Certified correlations of the spin-(1, ½) XYZ chain

Each cell n ∈ ℤ has spins aₙ and bₙ of lengths 1 and ½ (ħ = 1), and

H = Σₙ [aˣₙbˣₙ + bˣₙaˣₙ₊₁ + 0.75 (aʸₙbʸₙ + bʸₙaʸₙ₊₁) + 0.8 (aᶻₙbᶻₙ + bᶻₙaᶻₙ₊₁)].

Bound the mean of O = aʸₙbʸₙ, averaged over n, in every ground state, and then other correlations.

Bounds, including those on probabilities, are rounded outwards (lower ones down, upper ones up). Widths and probabilities come from the printed bounds.

The spectrum of O runs from −0.5 to 0.5. A matrix-product state of bond dimension χ = 32 has energy at most U = −1.2856 per cell. A ground state of H is a trial state for H + tΣₙO, so if that operator's energy is at least L(t), then t⟨O⟩ ≥ L(t) − U.

For t = 0.25, that operator is the sum of the translates of

K = 0.35 aˣ₁bˣ₁ + 0.65 aˣ₂bˣ₂ + 0.85 bˣ₁aˣ₂ + 0.15 bˣ₂aˣ₃ + 0.55 aʸ₁bʸ₁ + 0.45 aʸ₂bʸ₂ + 0.45 bʸ₁aʸ₂ + 0.3 bʸ₂aʸ₃ + 0.5 aᶻ₁bᶻ₁ + 0.3 aᶻ₂bᶻ₂ + 0.4 bᶻ₁aᶻ₂ + 0.4 bᶻ₂aᶻ₃.

The sectors of K begin at −1.3492 for even parity under Π(−1)^(s − m) and −1.3487 for odd. So ⟨O⟩ ≥ (−1.350 + 1.2856)/0.25 ≥ −0.258.

For t = −0.5, take

K = 0.08 aˣ₁bˣ₁ + 0.92 aˣ₂bˣ₂ + 0.58 bˣ₁aˣ₂ + 0.42 bˣ₂aˣ₃ + 0.24 aʸ₁bʸ₁ + 0.01 aʸ₂bʸ₂ + 0.24 bʸ₁aʸ₂ + 0.51 bʸ₂aʸ₃ + 0.18 aᶻ₁bᶻ₁ + 0.62 aᶻ₂bᶻ₂ + 0.34 bᶻ₁aᶻ₂ + 0.46 bᶻ₂aᶻ₃.

The sectors of K begin at −1.2333 for even parity and −1.2325 for odd. So ⟨O⟩ ≤ (−1.234 + 1.2856)/(−0.5) ≤ −0.103.

Averaged over translations, any state's density matrix on the consecutive sites a₁, b₁, a₂, b₂, a₃, b₃ (written a₁…b₃) has equal marginals on its first and last four spins. Minimizing the energy over all such matrices, at round values of t picked with hindsight from the optimization below, gives:

t | L(t) | ⟨O⟩
−0.5 | −1.221 | ≤ −0.129
−0.2 | −1.2578 | ≤ −0.139
−0.1 | −1.2728 | ≤ −0.128
0.1 | −1.3068 | ≥ −0.212
0.2 | −1.3263 | ≥ −0.204
0.5 | −1.401 | ≥ −0.231

With t optimized for each side, and shown rounded, the interval closes as follows. Each row rests on separate certificates, which are not printed. Widths are fractions of the operator's spectral range.

best cluster tried of each length, by L(0) | L(0) | best t (lower, upper) | ⟨O⟩ | width | time
a₁b₁a₂ | −1.330 | 0.51, −0.824 | −0.318 to −0.069 | 25% | 0.03 s
a₁…b₂ | −1.316 | 0.533, −0.76 | −0.317 to −0.071 | 25% | 0.04 s
a₁…a₃ | −1.2929 | 0.185, −0.40 | −0.227 to −0.118 | 11% | 0.2 s
a₁…b₃ | −1.2891 | 0.19, −0.214 | −0.204 to −0.139 | 6.5% | 1 s

Without any U, a₁…b₃ allows −0.5 to 0.5; with U = −0.99999 (χ = 1), −0.479 to 0.111; with U = −1.2826 (χ = 2), −0.217 to −0.127.

The same method bounds other means. The last two columns, from the density matrix that gives L(0) and from the trial state, are uncertified.

operator | spectral range | proved on a₁…b₃ | width | at L(0) | trial state
aˣₙbˣₙ | 1 | −0.399 to −0.338 | 6.1% | −0.370 | −0.376
aʸₙbʸₙ | 1 | −0.204 to −0.139 | 6.5% | −0.170 | −0.169
aᶻₙbᶻₙ | 1 | −0.223 to −0.150 | 7.3% | −0.184 | −0.176
(aᶻₙ)² | 1 | 0.521 to 0.652 | 13% | 0.580 | 0.568
aˣₙaˣₙ₊₁ | 2 | 0.648 to 0.781 | 6.7% | 0.722 | 0.735
aᶻₙaᶻₙ₊₁ | 2 | 0.024 to 0.258 | 12% | 0.124 | 0.090
aʸₙaʸₙ₊₁ | 2 | −0.033 to 0.173 | 10% | 0.064 | 0.064
bˣₙbˣₙ₊₁ | 0.5 | 0.113 to 0.157 | 8.8% | 0.135 | 0.138
bᶻₙbᶻₙ₊₁ | 0.5 | 0.020 to 0.060 | 8.0% | 0.039 | 0.032

These averages over n have consequences. The spin aₙ has z component 0 with mean probability 34.8 to 47.9%. The sign of ⟨aʸₙaʸₙ₊₁⟩ stays open.